Squares of spin sums for a Heisenberg magnet on a graph of seven sites and ten bonds

Site i has spin sᵢ and spin vector Sᵢ (ħ = 1). Enclose the lowest eigenvalue E₀ of
  (a) H = S₁·S₂ + S₁·S₃ + S₁·S₄ + S₂·S₅ + S₂·S₆ + S₃·S₆ + S₃·S₇ + S₄·S₅ + S₄·S₆ + S₅·S₇, with all spins 7/2
  (b) H = 3S₁·S₂ + 3S₁·S₃ + 3S₁·S₄ + 3S₂·S₅ + 3S₂·S₆ + 3S₃·S₆ + S₃·S₇ + 3S₄·S₅ + 3S₄·S₆ + S₅·S₇, with all spins 5/2

Bounds are rounded outwards (lower ones down, upper ones up). Percentages come from the rounded numbers as printed, and those for product states are rounded up.

(a) Each Sᵢ² is a number, so any diagonal may be added to the matrix of couplings. The diagonal (5/2, 3, 5/2, 3, 5/2, 3, 1) makes it positive semidefinite:
  2H + (5/2)S₁² + 3S₂² + (5/2)S₃² + 3S₄² + (5/2)S₅² + 3S₆² + S₇² = (S₃ + S₅ + S₇)² + (1/3)(S₁ + 3S₂ + S₅ + S₆)² + (1/6)(2S₁ + 3S₃ − 2S₅ + 2S₆)² + (1/3)(S₁ + 3S₄ + S₅ + S₆)² + (1/6)S₅² + (1/15)(−4S₁ + 5S₆)² + (1/10)S₁².
So E₀ ≥ −[(5/2)·(63/4) + 3·(63/4) + (5/2)·(63/4) + 3·(63/4) + (5/2)·(63/4) + 3·(63/4) + 63/4]/2 = −2205/16 = −137.8125. Not every square can vanish:
  (S₃ + S₅ + S₇)² ≥ 3/4, as its spin is at least 1/2.
  (S₁ + 3S₂ + S₅ + S₆)² ≥ 21. With A = S₁ + S₅ + S₆ and B = S₂ it equals 3(A + B)² − 2A² + 6B², which is least when A + B, A and B have the spins 6, 19/2 and 7/2.
  (S₁ + 3S₄ + S₅ + S₆)² ≥ 21. With A = S₁ + S₅ + S₆ and B = S₄ it equals 3(A + B)² − 2A² + 6B², which is least when the spins are 6, 19/2 and 7/2.
  S₅² ≥ 63/4, as its spin is at least 7/2.
  (−4S₁ + 5S₆)² ≥ 623/4. With A = S₁ and B = S₆ it equals −20(A + B)² + 36A² + 45B², which is least when the spins are 7, 7/2 and 7/2.
  S₁² ≥ 63/4, as its spin is at least 7/2.
This adds [3/4 + (1/3)·21 + (1/3)·21 + (1/6)·(63/4) + (1/15)·(623/4) + (1/10)·(63/4)]/2, and E₀ ≥ −5911/48 ≥ −123.1459.

For an upper bound, take coherent spins in a plane, with sites 1 to 7 at 0°, 180°, 150°, 180°, 30°, 0°, 270°. Each bond gives its coupling times sᵢsⱼ times a cosine. Leaving out any zeros, ⟨H⟩ = (49/4)·(−1) + (49/4)·(−√3/2) + (49/4)·(−1) + (49/4)·(−√3/2) + (49/4)·(−1) + (49/4)·(−√3/2) + (49/4)·(−1/2) + (49/4)·(−√3/2) + (49/4)·(−1) + (49/4)·(−1/2) = −245/4 − 49√3/2 ≤ −103.6852. For classical vectors of lengths sᵢ the same identity gives H ≥ −1715/16, so no product state is more than 3.4% deeper.

To do better, take the state with
  S₂ + S₃ + S₄ (spin 21/2) and S₁ + S₅ + S₆ (spin 21/2) coupled to spin 0, with scalar product −483/4
  S₇ᶻ = 7/2
In a group of sites at its largest spin p, Sᵢ acts as sᵢ/p times the group's spin, and an inner bond gives sᵢsⱼ. A bond between separate factors of the state gives ⟨Sᵢᶻ⟩⟨Sⱼᶻ⟩. This gives ⟨H⟩ = −161/12 − 161/12 − 161/12 − 161/12 − 161/12 − 161/12 − 161/12 − 161/12 = −322/3 ≤ −107.3333.

Hence −123.1459 ≤ E₀ ≤ −107.3333, a gap of 15% of the trial energy's depth below the spectrum's mean (at 0).

(b) The diagonal (9, 9, 6, 9, 6, 9, 1) makes the couplings positive semidefinite:
  2H + 9S₁² + 9S₂² + 6S₃² + 9S₄² + 6S₅² + 9S₆² + S₇² = (S₃ + S₅ + S₇)² + (3S₁ + S₂ + S₃ + S₄)² + (S₂ + S₃ + S₄ + 3S₆)² + (1/3)(−2S₂ + 3S₃ − 2S₄ − S₅)² + (7/6)(S₂ + S₄ + 2S₅)² + (9/2)(S₂ − S₄)².
So E₀ ≥ −[9·(35/4) + 9·(35/4) + 6·(35/4) + 9·(35/4) + 6·(35/4) + 9·(35/4) + 35/4]/2 = −1715/8 = −214.375. Also
  (S₃ + S₅ + S₇)² ≥ 3/4, as its spin is at least 1/2.
  (3S₁ + S₂ + S₃ + S₄)² ≥ 15. With A = S₁ and B = S₂ + S₃ + S₄ it equals 3(A + B)² + 6A² − 2B², which is least when the spins are 4, 5/2 and 13/2.
  (S₂ + S₃ + S₄ + 3S₆)² ≥ 15. With A = S₂ + S₃ + S₄ and B = S₆ it equals 3(A + B)² − 2A² + 6B², which is least when the spins are 4, 13/2 and 5/2.
  (S₂ + S₄ + 2S₅)² ≥ 5. With A = S₂ + S₄ and B = S₅ it equals 2(A + B)² − A² + 2B², which is least when the spins are 3/2, 4 and 5/2.
  (S₂ − S₄)² ≥ 5. With A = S₂ and B = S₄ it equals −(A + B)² + 2A² + 2B², which is least when the spins are 5, 5/2 and 5/2.
This adds [3/4 + 15 + 15 + (7/6)·5 + (9/2)·5]/2, and E₀ ≥ −1109/6 ≥ −184.8334.

For an upper bound, take coherent spins in a plane, with sites 1 to 7 at 0°, 180°, 180°, 180°, 0°, 0°, 240°. Then ⟨H⟩ = (75/4)·(−1) + (75/4)·(−1) + (75/4)·(−1) + (75/4)·(−1) + (75/4)·(−1) + (75/4)·(−1) + (25/4)·(1/2) + (75/4)·(−1) + (75/4)·(−1) + (25/4)·(−1/2) = −150. For classical vectors the same identity gives H ≥ −1225/8, so no product state is more than 2.1% deeper.

To do better, take the state with
  S₂ + S₃ + S₄ (spin 15/2) and S₁ + S₅ + S₆ (spin 15/2) coupled to spin 0, with scalar product −255/4
  S₇ᶻ = 5/2
This gives ⟨H⟩ = 3·(−85/12) + 3·(−85/12) + 3·(−85/12) + 3·(−85/12) + 3·(−85/12) + 3·(−85/12) + 3·(−85/12) + 3·(−85/12) = −170.

Hence −184.8334 ≤ E₀ ≤ −170, a gap of 8.7% of the trial energy's depth below the spectrum's mean (at 0).